The dipole moment μ_z of benzimidazole from density matrices under an energy cap

Benzimidazole, C₇H₆N₂, has the SMILES c1ccc2[nH]cnc2c1, whose order numbers its heavy atoms. It is held planar, with these (y, z) in Å: C1 (0.91, −1.90), C2 (−0.50, −1.97), C3 (−1.28, −0.82), C4 (−0.61, 0.41), N5 (−1.04, 1.72), C6 (0.09, 2.51), N7 (1.21, 1.83), C8 (0.81, 0.50), C9 (1.58, −0.67). Hydrogens lie on the outer bisectors, with C–H = 1.09 Å and N–H = 1.01 Å. Ĥ is the Coulomb Hamiltonian of 8 of its 10 valence π electrons (54 electrons in all are frozen) in 8 orbitals: π₂² π₃² π₄² π₅² of Hartree–Fock (RHF) in 6-31G, and the 4 virtual π combinations closest to the STO-3G space. Its rounded integrals define a finite-basis problem, not the continuum one. Energies are in mEh, with totals counted from E(RHF) = −377.315 Eh. The Fock levels are π₂ −474 (20% each on C1 and C2), π₃ −430 (36% on N7), π₄ −312 (30% on C1), π₅ −307 (24% on C2), π₆ 195 (25% on C6), π₇ 244 (31% each on C1 and C4), π₈ 303 (28% on N7) and π₉ 461 (19% on C8). Percentages are uncertified weights of orbitals on atoms and, below, of vectors in excitations i → a of the RHF determinant (only the largest are listed).

ψ is the lowest of 1764 ¹A′ states (in Cs), and A is the dipole moment μ_z, Σqz over all charges q, about the centre of nuclear charge (in D). Operators are projected on these states. Enclose ⟨A⟩ in ψ by semidefinite programs over the 1108 elements of the one- and two-electron density matrices, given the electron number N, the spin S and an upper bound U on the energy. Bounds are rounded outwards. Widths are taken from the printed bounds; other table entries, intermediate steps and diagnostics use unrounded values.

The one-electron matrix of A has the rounded eigenvalues −10.4, −7.8, −3.3, −1.3, 3.9, 4.6, 10, 10.3, and the frozen electrons add −5.5. Filling the unrounded ones from either end with 4 pairs gives A₋ = −52 ≤ A ≤ A₊ = 53. Shell by shell, RHF gives −5.500 (frozen electrons) + 2×3.499 (π₂) − 2×4.366 (π₃) + 2×2.940 (π₄) + 2×0.865 (π₅) ≈ 0.38. Every state has ⟨O†O⟩ ≥ 0 for O ~ aa (D), a†a† (Q) and a†a (G), and ⟨O†O + OO†⟩ ≥ 0 for aaa (T1). For O ~ a†a that keep its spin and spatial symmetry, the eigenstate ψ also obeys 28 Brillouin equations ⟨[Ĥ, O]⟩ = 0 (B) and, being the lowest, stability, ⟨[O†, [Ĥ, O]]⟩ ≥ 0 (St). So ⟨A⟩ lies between the extremes of A over all density matrices that pass these tests and have ⟨Ĥ⟩ ≤ U; no gap is needed. With U = −81.79, from full CI, verified dual solutions give these intervals, whose widths are in units of 0.247, the distance from RHF's 0.376 to the uncertified true 0.129:
conditions | largest block | seconds | energy ≥ | ⟨A⟩ | width
D and occupations ≤ 2 | 36 | 1.6 | −1893 | [−44, 45] | 360
DQ | 36 | 1.7 | −722 | [−13, 14] | 110
DQG | 64 | 3.5 | −102 | [−3.1, 3.5] | 27
DQG + B | 64 | 3.4 | −102 | [−1.3, 1.6] | 12
DQG + T1 | 168 | 10 | −86.9 | [−1.6, 1.9] | 14
DQG + T1 + B | 168 | 9.6 | −86.9 | [−0.6, 0.8] | 5.7

B removes 56% of the DQG width. It cannot raise the energy bound, since the relaxed set is closed under orbital rotations. T1 takes the distance from that bound to U from 20.21 to 5.11, for which a square-root law predicts a width of 6.6×√(5.11/20.21) ≈ 3.3; it is 3.5. Keeping occupations between 0 and 2, DQG + B gives [−2.1, 2.3] without D, [−2.0, 2.1] without Q and [−12, 13] without G.

On states of this N and S, with the squares O†O sorted by O's spin, the DQG certificates read, with rounded multipliers, A + 3.1 ⪰ 0.0845(U − Ĥ) + squares, whose mean in ψ includes 49% from singlet G, 25% from triplet G and 13% from singlet D; and 3.5 − A ⪰ 0.0848(U − Ĥ) + squares, whose mean in ψ includes 48% from singlet G, 23% from triplet G and 11% from singlet Q. DQG's extreme one-electron density matrices (uncertified) differ most in:
element | of A | at the minimum | in ψ | at the maximum
π₅–π₆ | 3.9 | −0.183 | −0.012 | 0.166
π₄–π₇ | 3.3 | −0.120 | −0.007 | 0.117
π₄–π₆ | 2.1 | −0.111 | −0.009 | 0.083
π₅–π₇ | 2 | −0.079 | 0.004 | 0.077
The minimum has |⟨[Ĥ, O]⟩| = 180 for the rotation of π₅ into π₆, and a violated doublet T1 condition, led by a(π₄) a(π₅) a(π₉). The maximum has |⟨[Ĥ, O]⟩| = 170 for the rotation of π₅ into π₆, and a violated doublet T1 condition, led by a(π₄) a(π₄) a(π₇).

Looser caps give these intervals, beside the extremes over genuine states under the same cap:
cap U | all ¹A′ states (uncertified) | DQG | DQG + B | DQG + B + St
none | – | [−52, 53] | [−50, 51] | [−24, 24]
0 (RHF) | [−7, 7] | [−8, 8] | [−4.0, 4.2] | [−4.0, 4.2]
−75.7 (CISD) | [−1.7, 1.9] | [−3.6, 4.0] | [−1.6, 1.9] | [−1.6, 1.9]
−81.79 (full CI) | [0.06, 0.20] | [−3.1, 3.5] | [−1.3, 1.6] | [−1.3, 1.6]

Under the RHF cap, DQG + B gives a narrower interval than perfect knowledge of which density matrices belong to states would. With no cap, B and St leave 46% of DQG's interval, and B alone 96%. Every interval contains the RHF value, 0.38, so the direction of the correlation shift is not decided. The sign of ⟨A⟩ is left open.